The saturation field of the spin-½ XX comb

Each cell n ∈ ℤ has spins aₙ and bₙ of length ½ (ħ = 1), and

H = H₀ − h Sᶻ_total, with H₀ = Σₙ [aˣₙaˣₙ₊₁ + aʸₙaʸₙ₊₁ + 2 (aˣₙbˣₙ + aʸₙbʸₙ)].

Bracket h_sat, the least h at which the polarized state is a ground state.

Upper bounds are rounded up.

The polarized state has ⟨H₀⟩ = 0 per cell. A magnon (one spin lowered by a step) of momentum k costs an eigenvalue of h + T, where the Hermitian matrix T has

T_aa = cos k, T_bb = 0, T_ab = 1.

With u = cos k, det(h + T) = h² + uh − 1. This is h² + h − 1 at k = 0 and h² − h − 1 at k = π. Over all k, the largest root in h occurs at k = π. Below it a magnon lowers the energy, so h_sat ≥ h₁ = (1 + √5)/2 ≈ 1.61803.

For each spin let ν = ½ − Sᶻ and β = S⁺. Then, summing the quadratic form over sites, H = const + β†(h + T)β. Every part is nonnegative at h₁, so h_sat = h₁ exactly.

For comparison, H is the sum of the translates of

K = aˣ₁aˣ₂ + aʸ₁aʸ₂ + 2 (aˣ₁bˣ₁ + aʸ₁bʸ₁) − h[(1/2) (aᶻ₁ + aᶻ₂) + bᶻ₁],

whose polarized state lies below all its states with 1, 2 and 3 magnons beyond h ≈ 1.7321, 0.882 and 0.000, so h_sat ≤ 1.733. Adding to K the best terms that cancel between translates gives 1.61804.

With coupling g on aˣₙbˣₙ + aʸₙbʸₙ, the cluster a₁…a₃ confirms each h₁ as h_sat to 0.00001:

g | h₁ | reached at
−2 | (1 + √5)/2 ≈ 1.6180 | k = π
0.5 | (2 + √5)/4 ≈ 1.0590 | k = π
1 | (1 + √2)/2 ≈ 1.2071 | k = π
3 | (1 + √10)/2 ≈ 2.0811 | k = π
4 | (1 + √17)/2 ≈ 2.5616 | k = π
6 | (1 + √37)/2 ≈ 3.5414 | k = π